Intermediate Hamiltonians for the Yukawa (Debye–Hückel) potential

In the continuum in three dimensions, H = −½∇² + V(r) in atomic units, with V(r) = −e^(−0.1r)/r. Bound the lowest level E with ℓ = 0 and with ℓ = 1, by splitting off a solvable Coulomb Hamiltonian H₀ and projecting the rest on N functions. Errors, in brackets, are relative to the binding energy.

Bounds are rounded outwards (lower ones down, upper ones up), and the Sturmians' κ and Z in the safe direction. Errors come from the printed numbers.

Write H = H₀ + W with W > 0. By Cauchy–Schwarz, W ≥ Σ|i⟩(B⁻¹)ᵢⱼ⟨j| for any N functions, where Bᵢⱼ = ⟨i|1/W|j⟩. Bazley takes H₀'s lowest eigenstates, so the levels are bounded below by those of an N×N matrix, but capped at the first level of H₀ that is left out. Ritz's upper bound uses ⟨i|W|j⟩ in place of B⁻¹. Integrals and eigenvalues are enclosed in interval arithmetic, and errors are measured from the middle of a validated node count's interval. The tables give that matrix's lowest eigenvalue, the cap, and the resulting bounds.

For ℓ = 0, −0.407058031 < E < −0.407058030, and the next level is between −0.049929 and −0.049928. The base potential −1/r leaves W = 1/r − e^(−0.1r)/r. H₀'s levels begin −0.5, −1/8 and −1/18, and its first two reduced radial functions are r e^(−r) and (1 − r/2)r e^(−r/2). In the first, ⟨1/W⟩ ≈ 10.77497, whose inverse 0.0928077 replaces ⟨W⟩ = 41/441 ≈ 0.0929705. For N = 2, with normalized functions, B ≈ [[10.77497, −0.3040726], [−0.3040726, 13.34609]] and B⁻¹ ≈ [[0.0928674, 0.00211586], [0.00211586, 0.0749765]].
N | matrix's lowest | cap | lower | Ritz | lower, next level
1 | −0.407192 | −1/8 | −0.40720 (0.035%) | −0.407029 (0.0071%) | −0.1250 (150%)
2 | −0.4071451 | −1/18 | −0.407146 (0.022%) | −0.407044 (0.0034%) | −0.0556 (11%)
3 | −0.4071357 | −1/32 | −0.407136 (0.019%) | −0.407047 (0.0027%) | −0.05006 (0.26%)
4 | −0.4071323 | −0.02 | −0.407133 (0.018%) | −0.4070483 (0.0024%) | −0.05005 (0.24%)
6 | −0.4071297 | −1/98 | −0.407130 (0.018%) | −0.4070489 (0.0022%) | −0.05004 (0.22%)

Bound Coulomb states are not complete, but the Sturmians Sₙ, which are r e^(−κr) times Laguerre polynomials orthonormal in the weight 1/r, are. With a base −Z/r, they make H₀ + ½κ² diagonal, with entries κ(n + 1) − Z for n = 0, 1, …. Projecting W on Sₙ/r then proves E ≥ −½κ² if that diagonal plus B⁻¹ is positive, and no omitted entry is negative. Any Z ≥ 1 keeps W positive, and Z is taken about as large as the omitted entries allow. The Ritz column uses its own κ, at which −½κ² is its result. For N = 1, κ = 0.902374 and Z = 1.8 give the entries −0.897626 and 0.004748, and B⁻¹ ≈ 0.89762611 lifts the first to 1.1×10⁻⁷. For N = 2, κ = 0.90228456 and Z = 2.7 give the entries −1.79771544, −0.89543088 and 0.00685368. Then B ≈ [[0.55559612867, 0.019732497093], [0.019732497093, 0.53163951518]], and the sum [[0.0045288657, −0.066892658], [−0.066892658, 0.98802573]] has determinant 8.1×10⁻⁹.
N | κ | Z | lower | Sturmian Ritz | time
1 | 0.902374 | 1.8 | −0.407140 (0.020%) | −0.4024 (1.1%) | 50 ms
2 | 0.90228456 | 2.7 | −0.40705872 (0.00017%) | −0.406992 (0.016%) | 0.1 s
From below, two Sturmians beat the best result with six bound states.

For ℓ = 1, −0.046534391 < E < −0.046534390, and the next level is between −0.001590 and −0.001589. With the base −1/r, H₀'s levels begin −1/8, −1/18 and −1/32, and its first two reduced radial functions are r²e^(−r/2) and (1 − r/6)r²e^(−r/3). In the first, ⟨1/W⟩ ≈ 12.74772, whose inverse 0.0784454 replaces ⟨W⟩ = 4641/58564 ≈ 0.0792466. For N = 2, with normalized functions, B ≈ [[12.74772, −1.091614], [−1.091614, 17.68818]] and B⁻¹ ≈ [[0.0788622, 0.00486692], [0.00486692, 0.0568353]].
N | matrix's lowest | cap | lower | Ritz | lower, next level
1 | −0.0465546 | −1/18 | −0.0556 (19%) | −0.04575 (1.7%) | −0.0556 (3400%)
2 | −0.0466322 | −1/32 | −0.046633 (0.21%) | −0.04639 (0.31%) | −0.0313 (1870%)
3 | −0.0466213 | −0.02 | −0.046622 (0.19%) | −0.046451 (0.18%) | −0.0200 (1160%)
4 | −0.0466154 | −1/72 | −0.046616 (0.18%) | −0.046468 (0.14%) | −0.0139 (774%)
6 | −0.04661002 | −1/128 | −0.046611 (0.16%) | −0.046479 (0.12%) | −0.00782 (392%)
The cap sets the lower bound on E at N = 1.

With Sturmians, the entries are κ(n + 2) − Z. For N = 1, κ = 0.334 and Z = 1 give the entries −0.332 and 0.002, and B⁻¹ ≈ 0.360227 lifts the first to 0.028. For N = 2, κ = 0.3065 and Z = 1.22 give the entries −0.607, −0.3005 and 0.006. Then B ≈ [[1.576376, 0.3615719], [0.3615719, 1.485642]], and the sum [[0.0648726, −0.163519], [−0.163519, 0.412406]] has determinant 0.000015.
N | κ | Z | lower | Sturmian Ritz | time
1 | 0.334 | 1 | −0.0558 (20%) | −0.0244 (48%) | 40 ms
2 | 0.3065 | 1.22 | −0.04698 (0.96%) | −0.0429 (7.8%) | 0.1 s
3 | 0.30524 | 1.52 | −0.046586 (0.11%) | −0.04590 (1.4%) | 0.1 s
4 | 0.305091 | 1.83 | −0.0465403 (0.013%) | −0.04642 (0.25%) | 0.2 s
6 | 0.30507242 | 2.4 | −0.04653460 (0.00045%) | −0.0465308 (0.0077%) | 0.4 s
From below, three Sturmians beat the best result with six bound states.